Handy–Bessis bounds for the well 0.25x⁶ + 10x⁴

A particle on the whole line has H = p² + V, with V = 0.25x⁶ + 10x⁴ and ħ = 2m = 1. Bound the lowest level, E₀.

Bounds, including derived ones, are rounded outwards (lower ones down, upper ones up). Widths come from the printed numbers.

The lowest state has no node, so μₜ = ∫xᵗψ dx are the moments of a positive measure. For a test function h, (H − E)h = R with
  R = −h″ + (0.25x⁶ + 10x⁴ − E)h.
At E = E₀, ∫Rψ dx = 0. Taking h = xᵗ for even t gives
  0.25μₜ₊₆ + 10μₜ₊₄ − Eμₜ − t(t − 1)μₜ₋₂ = 0
With μ₀ = 1, in terms of E, μ₂ and μ₄,
  μ₆ = 4E − 40μ₄
  μ₈ = 8 − 160E + 4Eμ₂ + 1600μ₄
  μ₁₀ = −320 + 6400E + 48μ₂ − 160Eμ₂ − 64000μ₄ + 4Eμ₄
  μ₁₂ = 12800 − 256000E + 16E² − 1920μ₂ + 6400Eμ₂ + 2560120μ₄ − 320Eμ₄
  μ₁₄ = −512000 + 10240928E − 1280E² + 76800μ₂ − 256000Eμ₂ + 16E²μ₂ − 102413760μ₄ + 19200Eμ₄

Their Hankel matrix must be positive. For instance,
  μ₂μ₆ − μ₄² = 4Eμ₂ − 40μ₂μ₄ − μ₄² ≥ 0
  μ₄μ₈ − μ₆² = −16E² + 8μ₄ + 160Eμ₄ + 4Eμ₂μ₄ ≥ 0
Where that fails, some h has R > 0, which the integral above forbids at E₀. At E = 1.8,
  h = x⁴ − 3x² + 3
  h″ = 12x² − 6
  R = 0.25x¹⁰ + 9.25x⁸ − 29.25x⁶ + 28.2x⁴ − 6.6x² + 0.6
R is positive, with minimum 0.15 at x ≈ ±0.387. As h > 0 too, the local energy E + R/h exceeds E, and E₀ > 1.8 (Barta).
At E = 2.7,
  h = x⁶ − 7x⁴ + 17x² − 13
  h″ = 30x⁴ − 84x² + 34
  R = 0.25x¹² + 8.25x¹⁰ − 65.75x⁸ + 164.05x⁶ − 141.1x⁴ + 38.1x² + 1.1
R is positive, with minimum 0.51 at x ≈ ±0.824. Here h changes sign at x ≈ ±1.21. Kept only where h < 0, so that hR < 0, the test function is a trial state of energy below E, so E₀ < 2.7.
The table has the best bounds found as more moments are used, each with an exactly checked h. Diagonalization guides the search for E. The interval's width is relative to the first excitation energy, E₁ − E₀ ≈ 5.95.

moments up to | largest parity block | E₀ | width | seconds
x⁶ | 2 | ≥ −0.1 | — | 0.03
x⁸ | 3 | ≥ −0.1 | — | 0.03
x¹⁰ | 3 | ≥ 1.97 | — | 0.03
x¹² | 4 | [1.97, 2.55] | 0.097 | 0.04
x¹⁴ | 4 | [2.02, 2.49] | 0.079 | 0.05
x¹⁶ | 5 | [2.23, 2.49] | 0.044 | 0.04
x²⁰ | 6 | [2.2944, 2.309] | 0.0025 | 0.06
x²⁴ | 7 | [2.2948, 2.2987] | 6.6×10⁻⁴ | 0.06
x²⁸ | 8 | [2.29732, 2.297589] | 4.5×10⁻⁵ | 0.07
x³² | 9 | [2.297541, 2.297589] | 8.1×10⁻⁶ | 0.08
x⁴⁰ | 11 | [2.29755574, 2.29755627] | 8.9×10⁻⁸ | 0.1

Any positive factor may multiply both the measure and the test function, which changes the recursion. With moments up to x¹², and factors scaled to the diagonalized state's size:

factor | E₀ | width
exp(−0.6x²) | [2.13, 2.75] | 0.10
exp(−1.5x²) | [2.22, 2.35] | 0.022
exp(−4x²) | [−1.6, 3.0] | 0.77
exp(−0.7x⁴) | ≤ 3.9 | —
exp(−2x⁴) | ≤ 2.9 | —
exp(−4x⁴) | ≤ 3.4 | —

With the factor exp(−1.5x²),
  R = −h″ + 6xh′ + (0.25x⁶ + 10x⁴ − 9x² + 3 − E)h
  0.25μₜ₊₆ + 10μₜ₊₄ − 9μₜ₊₂ + [3(2t + 1) − E]μₜ − t(t − 1)μₜ₋₂ = 0
At E = 2.2,
  h = x⁶ − 6x⁴ + 6x² + 15.1
  h′ = 6x⁵ − 24x³ + 12x
  h″ = 30x⁴ − 72x² + 12
  R = 0.25x¹² + 8.5x¹⁰ − 67.5x⁸ + 154.575x⁶ − 81.8x⁴ + 12.9x² + 0.08
R is positive, with minimum 0.080 at x = 0. Also h > 0, so E₀ > 2.2.
At E = 2.37,
  h = x⁴ − 0.74x² − 2.3
  h′ = 4x³ − 1.48x
  h″ = 12x² − 1.48
  R = 0.25x¹⁰ + 9.815x⁸ − 16.975x⁶ + 8.29x⁴ − 0.6462x² + 0.031
R is positive, with minimum 0.017 at x ≈ ±0.212. Here h changes sign at x ≈ ±1.39, so E₀ < 2.37.

moments up to | E₀ with this factor | width | seconds
x⁶ | ≥ 0.9 | — | 0.02
x⁸ | [1.7, 3.7] | 0.34 | 0.03
x¹⁰ | [1.7, 2.35] | 0.11 | 0.03
x¹² | [2.22, 2.35] | 0.022 | 0.04
x¹⁴ | [2.286, 2.346] | 0.010 | 0.04
x¹⁶ | [2.286, 2.2989] | 0.0022 | 0.04
x²⁰ | [2.29740, 2.2986] | 2.0×10⁻⁴ | 0.05
x²⁴ | [2.297511, 2.297576] | 1.1×10⁻⁵ | 0.06
x²⁸ | [2.2975538, 2.2975570] | 5.4×10⁻⁷ | 0.07
x³² | [2.29755605, 2.29755645] | 6.7×10⁻⁸ | 0.09

Together, these bounds put E₀ in [2.29755605, 2.29755627].

Perturbation theory about the oscillator 9x², whose lowest state is exp(−1.5x²), multiplies that state by 1 + h₁ + h₂ + …, with
  h₁ = (187x² − 245x⁴ − 4x⁶)/576
  h₂ = (1419970x² + 1944505x⁴ − 1627510x⁶ + 2723625x⁸ + 89064x¹⁰ + 720x¹²)/29859840
Its partial sums, of the terms as rounded, compare with the best bounds on E₀ as follows.

order | energy term | sum | (sum − nearer bound)/(E₁ − E₀)
0 and 1 | 677/288 ≈ 2.3507 | 2.3507 | 0.0089
2 | ≈ −0.0951 | 2.2556 | −0.0071
3 | ≈ 0.1198 | 2.3754 | 0.013
4 | ≈ −0.2691 | 2.1063 | −0.032
5 | ≈ 0.7854 | 2.8917 | 0.10
6 | ≈ −2.8410 | 0.0507 | −0.38

Let E* be the lowest level for odd states. With test functions x exp(−1.5x²) h,
  R = −h″ + (6x − 2x⁻¹)h′ + (0.25x⁶ + 10x⁴ − 9x² + 9 − E)h
  0.25μₜ₊₆ + 10μₜ₊₄ − 9μₜ₊₂ + [3(2t + 3) − E]μₜ − t(t + 1)μₜ₋₂ = 0
  μ₆ = −36 + 4E + 36μ₂ − 40μ₄
  μ₈ = 1464 − 160E − 1524μ₂ + 4Eμ₂ + 1636μ₄
  μ₁₀ = −59856 + 6544E + 62336μ₂ − 160Eμ₂ − 67012μ₄ + 4Eμ₄
At E = 8.13,
  h = x⁶ − 4.2x⁴ + 1.4x² + 9.8
  h′ = 6x⁵ − 16.8x³ + 2.8x
  h″ = 30x⁴ − 50.4x² + 2.8
  R = 0.25x¹² + 8.95x¹⁰ − 50.65x⁸ + 91.12x⁶ − 61.054x⁴ + 13.818x² + 0.126
R is positive, with minimum 0.13 at x = 0. Also h > 0, so E* > 8.13.
At E = 8.36,
  h = x⁸ − 10x⁶ + 35x⁴ − 11x² − 71
  h′ = 8x⁷ − 60x⁵ + 140x³ − 22x
  h″ = 56x⁶ − 300x⁴ + 420x² − 22
  R = 0.25x¹⁴ + 7.5x¹² − 100.25x¹⁰ + 485.89x⁸ − 881.15x⁶ + 671.4x⁴ − 200.04x² + 20.56
R is positive, with minimum 0.54 at x ≈ ±0.503. Here h changes sign at x ≈ ±1.56, so E* < 8.36.
Moments up to x³² put E* in [8.24405495, 8.2440566], and E* − E₀ in [5.94649868, 5.94650055].